Lattice gas on the bcc lattice, with a hard core, V₃ and V₅

The infinite bcc lattice consists of the integer points (x, y, z) with all three coordinates even or all odd, with metric R² = x² + y² + z². Each site has an occupation n = 0 or 1, and H = Σ V nᵢnⱼ, counting each pair once, with couplings labelled by symmetry class. No two particles may form a pair of class 1 or 2.

class | R² | example | pairs per site
1 | 3 | (0,0,0) to (1,1,1) | 4
2 | 4 | (0,0,0) to (2,0,0) | 3
3 | 8 | (0,0,0) to (2,2,0) | 6
5 | 12 | (0,0,0) to (2,2,2) | 4

Bound the least energy per site E₀ at each density θ from 0 to close packing, for (V₃, V₅) = (1, −1), (8, −7) and (20, 7).

With spatial averages θ = ⟨n⟩ and P = ⟨nᵢnⱼ⟩, the energy per site is E = 6V₃P₃ + 4V₅P₅. An inequality that holds in every state of a small cluster can be averaged over all the cluster's symmetry images. That makes it a linear constraint on these moments in any configuration, periodic or not. Below, a, b, c, … are the values on a cluster's sites, in order, and brackets give the classes of their pairs. Coexisting domains of two structures attain the chord between their points (θ, E). Kanamori's method proves a chord to be E₀ by writing E minus the chord as a sum of nonnegative terms.

For (1, −1), E = 6P₃ − 4P₅. A search of periodic cells suggests these structures, with moments (θ, P₃, P₅):
I: the empty lattice; (0, 0, 0); E = 0
II: particles only at (0,0,0), with periods (2,2,2), (2,−2,2), (−2,2,2) (8-site cell, space group Im-3m); (1/8, 0, 1/8); E = −1/2
III: particles only at (0,0,0), (−1,3,1), (2,2,2), (1,−1,3), (−1,1,3), (1,1,5), with periods (4,4,0), (4,0,4), (0,4,4) (32-site cell, space group Fd-3m); (3/16, 1/16, 1/32); E = 1/4
IV: particles only where x + y + z ≡ 0 mod 4 (4-site cell, D0₃ order); (1/4, 1/4, 0); E = 3/2

On the right triangle a (0,0,0), b (2,2,0), c (0,0,2) [ac excluded; ab in class 3; bc in 5], the integer N = a−b+c has ⟨N⟩ = θ and ⟨N²⟩ = 3θ − 2P₃ − 2P₅, so N(N−1) ≥ 0 gives L₁ = θ − P₃ − P₅ ≥ 0.
Chord I–II is exact, as E + 4θ = 4L₁ + 10P₃ ≥ 0.
On the 9-site cluster a (1,1,−1), b (0,0,0), c (2,0,0), d (0,2,0), e (1,−1,1), f (−1,1,1), g (1,1,1), k (0,0,2), l (2,2,2) [ab, ac, ad, ag, bc, bd, be, bf, bg, bk, ce, cg, df, dg, eg, ek, fg, fk, gk, gl excluded; ae, af, cd, ck, cl, dk, dl, ef, kl in 3; ak, al, cf, de, el, fl in a further class 4, with R² = 11; bl in 5], N = a+2b+c+d+e+f+g+k−l has ⟨N⟩ = 8θ and ⟨N²⟩ = 12θ + 6P₃ − 4P₅, so (N−1)(N−2) ≥ 0 gives L₂ = 1 − 6θ + 3P₃ − 2P₅ ≥ 0.
Chord II–III is exact, as E − (12θ − 2) = 2L₂ ≥ 0.
On the octahedron a (1,1,−1), b (0,0,0), c (2,0,0), d (0,2,0), e (2,2,0), f (1,1,1) [ab, ac, ad, ae, af, bc, bd, bf, ce, cf, de, df, ef excluded; be, cd in 3], N = a+b+c+d+e+f has ⟨N⟩ = 6θ and ⟨N²⟩ = 6θ + 4P₃, so (N−1)(N−2) ≥ 0 gives L₃ = 1 − 6θ + 2P₃ ≥ 0.
On a (1,−1,−1), b (1,1,−1), c (0,0,0), d (2,0,0), e (0,2,0), f (2,2,0), g (1,−1,1), k (−1,1,1), l (1,1,1), m (3,1,1), o (0,0,2), p (2,0,2), add these lines, whose means follow the arrows:
  −(e + f + o + p) − 3(b + g) − 4(c + d + l) → −22θ
  2bg + cf + cp + de + do → 6P₃
  −2(ak + am + ep + fo) → −8P₅
Over 68 allowed states the least sum is −4, so L₄ = 2 − 11θ + 3P₃ − 4P₅ ≥ 0.
Chord III–IV is exact, as E − (20θ − 7/2) = (3/2)L₃ + L₄ ≥ 0.
Also 1/4 − θ = (1/2)L₁ + (1/4)L₃ + (1/2)P₅, so IV is close-packed.

So at chemical potential μ the ground state has θ = 1/8 for −4 < μ < 12 and θ = 3/16 for 12 < μ < 20. A linear program at fixed θ also bounds E₀, starting from the range that the one-site moment leaves each term alone (Fréchet's inequalities). The table gives its bound at the θ of II, III and IV as larger clusters are admitted, and the worst gap there, relative to |E| = 3/2 of IV.

θ | 1/8 | 3/16 | 1/4 | gap
each term alone (Fréchet) | −1/2 | −3/4 | −1 | 167%
plus L on ≤ 3 sites | −1/2 | −3/4 | −1 | 167%
plus L on ≤ 6 sites | −1/2 | −1/8 | 3/2 | 25%
plus L on ≤ 9 sites | −1/2 | 1/4 | 3/2 | 0
plus L on ≤ 12 sites | −1/2 | 1/4 | 3/2 | 0

For (8, −7), E = 48P₃ − 28P₅. The candidates are:
I: θ = 0, E = 0
II: θ = 1/8, E = −7/2
V: particles only where x − 4y + z ≡ 0 mod 12 (6-site cell, space group C2/m); (1/6, 1/36, 1/24); E = 1/6
III: θ = 3/16, E = 17/8
IV: θ = 1/4, E = 12

Chord I–II is exact, as E + 28θ = 28L₁ + 76P₃ ≥ 0.
On a (1,1,−1), b (0,0,0), c (2,0,0), d (0,2,0), e (2,2,0), f (1,−1,1), g (−1,1,1), k (1,1,1), l (3,1,1), m (0,0,2), o (2,0,2), p (0,2,2), add:
  −2(d + m) − 5(a + b + c + f + g + k) → −34θ
  5(af + ag + dm + fg) + 3(al + bp + fl) + 2(cd + cm) → 33P₃
  −3(do + em) → −6P₅
  5cg + 2(am + df) − 3(dl + lm + lp) → 0, in class 4
Over 68 allowed states the least sum is −5, so L₅ = 5 − 34θ + 33P₃ − 6P₅ ≥ 0.
Chord II–V is exact, as E − (88θ − 29/2) = (53/4)L₂ + (1/4)L₅ ≥ 0.
On a (0,0,−2), b (2,0,−2), c (−1,−1,−1), d (1,−1,−1), e (3,−1,−1), f (−1,1,−1), g (1,1,−1), k (3,1,−1), l (0,−2,0), m (2,−2,0), o (−2,0,0), p (0,0,0), r (2,0,0), s (4,0,0), t (0,2,0), u (2,2,0), v (−1,−1,1), w (1,−1,1), β (3,−1,1), γ (−1,1,1), ζ (1,1,1), η (3,1,1), κ (0,0,2), ξ (2,0,2), add:
  −(c + d + e + f + g + k + v + w + β + γ + ζ + η) − 2(a + b + l + m + o + s + t + u + κ + ξ) − 4(p + r) → −40θ
  al + ao + ar + at + bm + bp + bs + bu + lo + lr + lκ + mp + ms + mξ + ot + oκ + pu + pξ + rt + rκ + su + sξ + tκ + uξ → 24P₃
  am + au + bl + bt + lξ + mκ + tξ + uκ − (cζ + dγ + dη + eζ + fw + gv + gβ + kw) → 0, in class 5
Over 2,042 allowed states the least sum is −6, so L₆ = 3 − 20θ + 12P₃ ≥ 0.
Chord V–III is exact, as E − (94θ − 31/2) = 14L₂ + (1/2)L₆ ≥ 0.
Chord III–IV is exact, as E − (158θ − 55/2) = (27/2)L₃ + 7L₄ ≥ 0.
So θ = 1/8 for −28 < μ < 88, θ = 1/6 for 88 < μ < 94 and θ = 3/16 for 94 < μ < 158.

For (20, 7), E = 120P₃ + 28P₅. The candidates are:
I: θ = 0, E = 0
VI: particles only where 4x − y + 2z ≡ 0 mod 9 (9-site cell, space group R-3); (1/9, 0, 0); E = 0
VII: particles only where 2x − y + 5z ≡ 0 mod 16 (8-site cell, space group C2/m); (1/8, 0, 1/32); E = 7/8
V: θ = 1/6, E = 9/2
III: θ = 3/16, E = 67/8
VIII: particles only where x + y + z ≡ 0 mod 5 (5-site cell, space group R-3m); (1/5, 1/10, 0); E = 12
IV: θ = 1/4, E = 30

Chord I–VI is exact, as E = 120P₃ + 28P₅ ≥ 0.
On a (0,0,0), b (2,0,0), c (0,2,0), d (2,2,0), e (1,1,1), f (0,0,2), g (2,0,2), k (0,2,2), l (2,2,2) [ab, ac, ae, af, bd, be, bg, cd, ce, ck, de, dl, ef, eg, ek, el, fg, fk, gl, kl excluded; ad, ag, ak, bc, bf, bl, cf, cl, dg, dk, fl, gk in 3; al, bk, cg, df in 5], N = a+b+c+d+e+f+g+k+l has ⟨N⟩ = 9θ and ⟨N²⟩ = 9θ + 24P₃ + 8P₅, so (N−1)(N−2) ≥ 0 gives L₇ = 1 − 9θ + 12P₃ + 4P₅ ≥ 0.
Chord VI–VII is exact, as E − (63θ − 7) = 7L₇ + 36P₃ ≥ 0.
On a (1,1,−1), b (0,0,0), c (2,0,0), d (0,2,0), e (2,2,0), f (1,−1,1), g (−1,1,1), k (1,1,1), l (3,1,1), m (1,3,1), o (0,0,2), p (2,0,2), r (0,2,2), s (2,2,2), t (1,1,3), add:
  −(a + b + c + d + e + f + g + l + m + o + p + r + s + t) − 2k → −16θ
  af + ag + al + am + be + bp + br + cd + co + cs + do + ds + ep + er + fg + fl + ft + gm + gt + lm + lt + mt + os + pr → 24P₃
Over 167 allowed states the least sum is −2, so L₈ = 1 − 8θ + 12P₃ ≥ 0.
Chord VII–V is exact, as E − (87θ − 10) = 7L₇ + 3L₈ ≥ 0.
On a cluster of 22 sites, optimized weights (not listed), checked on all 1,129 allowed states, give L₉ = 5 − 36θ + 24P₃ + 8P₅ ≥ 0.
Chord V–III is exact, as E − (186θ − 53/2) = 4L₂ + (9/2)L₉ ≥ 0.
On a (−1,1,−1), b (1,1,−1), c (0,0,0), d (2,0,0), e (0,2,0), f (2,2,0), g (1,−1,1), k (−1,1,1), l (1,1,1), m (3,1,1), o (1,3,1), p (0,0,2), r (2,0,2), s (0,2,2), t (2,2,2), add:
  −(a + b + c + e + g + k + m + o + p + r + s + t) − 2(d + f) − 3l → −19θ
  al + bm + dp + dt + fr + fs + gk + ko → 8P₃
  ag + ao + ds + fp − (ct + er) → 2P₅
Over 154 allowed states the least sum is −3, so L₁₀ = 3 − 19θ + 8P₃ + 2P₅ ≥ 0.
Chord III–VIII is exact, as E − (290θ − 46) = 4L₃ + 14L₁₀ ≥ 0.
Chord VIII–IV is exact, as E − (360θ − 60) = 60L₃ + 28P₅ ≥ 0.
So θ = 1/9 for 0 < μ < 63, θ = 1/8 for 63 < μ < 87, θ = 1/6 for 87 < μ < 186, θ = 3/16 for 186 < μ < 290 and θ = 1/5 for 290 < μ < 360.

The searches whose results were kept took 1 s, with candidate clusters and inequalities already listed.